The mixture A₄B in a two-dimensional trap, with Gaussian forces

Four bosons A of mass 1 and one particle B of mass 3 move in ℝ², each with p²/2m + ½mx² (ħ = ω = 1). A pair at distance r has V = −exp(−r²) for AA and V = −4 exp(−r²) for AB. E is the ground-state energy.

Bounds, including those on the pairs' levels, are rounded outwards (lower ones down, upper ones up). The gap and percentages come from the printed numbers.

The total mass is 4 + 3 = 7. Post's identity makes H − 1 a sum of pair terms ½wp² + ½kr² + V, with k = mm′/7 and w = (m + m′)²/(7mm′). Bazley's projection certifies their levels.
pair | number | k | w | √(wk) | first order | level ≥
AA | 6 | 1/7 | 4/7 | 0.2857 | 0.2857 − 0.3333 | −0.1530
AB | 4 | 3/7 | 16/21 | 0.5714 | 0.5714 − 1.7143 | −1.8310
So E ≥ 1 − 6 × 0.1530 − 4 × 1.8310 = −7.2420.

The internal kinetic energy of A₄ can be reshared, since any normalized mix of pᵢ − P/N, pⱼ − P′/N′ and two species' relative momentum is conjugate to r, with P and P′ their total momenta. A share s from N bosons of total mass M gives like pairs w = 4s/M, and n unlike pairs √w = Σ√(s(N − 1)²/Mn) + √((M + M′)²/7MM′n). A gives 0.44 (was 4/7) to AA and 0.56 (was 3/7) to AB (0.22 s to optimize).
pair | w, rounded down | √(wk) | first order | level ≥
AA | 0.44 × 1 ≥ 0.44000 | 0.2507 | 0.2507 − 0.3630 | −0.2312
AB | [√(0.56 × 9/16) + √(7/48)]² ≥ 0.88949 | 0.6174 | 0.6174 − 1.6389 | −1.6878
Now E ≥ 1 − 6 × 0.2312 − 4 × 1.6878 = −7.1384.

From above take exp(−½Σar²), with a = 0.35 for AA and 1.3 for AB. A pair has ⟨r²⟩ = R and ⟨exp(−r²)⟩ = (1 + R)^(−1), where R is its resistance in a network of conductances a. Modes within A have stiffness 4 × 0.35 + 1 × 1.3 = 2.7. Energies are rounded up.
pair | R | (1/2)a(1/m + 1/m′) | (1/2)kR | ⟨V⟩ | all such pairs
AA | 2/2.7 ≈ 0.740741 | 0.35000 | 0.05292 | −0.57446 | −1.02924
AB | (3/4)/2.7 + 1/5.200 ≈ 0.470085 | 0.86667 | 0.10074 | −2.72093 | −7.01408
With the centre of mass, E ≤ −7.0433.

So −7.1384 ≤ E ≤ −7.0433. The gap 0.0951 is 0.67% of the trial state's Σ|⟨V⟩| = 14.3, and resharing closed 52% of Post's. Gaussians of the unrounded widths overshoot the reshared levels by totals of 0.0400 for AA and 0.0548 for AB, leaving 0.0003 for the trial state's extra kinetic energy and rounding.

Changing only AB gives:
V for AB | A's share to AB | Post | reshared | upper
4 exp(−r²) | 0.16 | 5.849 | 6.126 | 7.895
−2 exp(−r²) | 0.42 | −1.906 | −1.905 | −1.816
−8 exp(−r²) | 0.71 | −19.278 | −18.687 | −18.601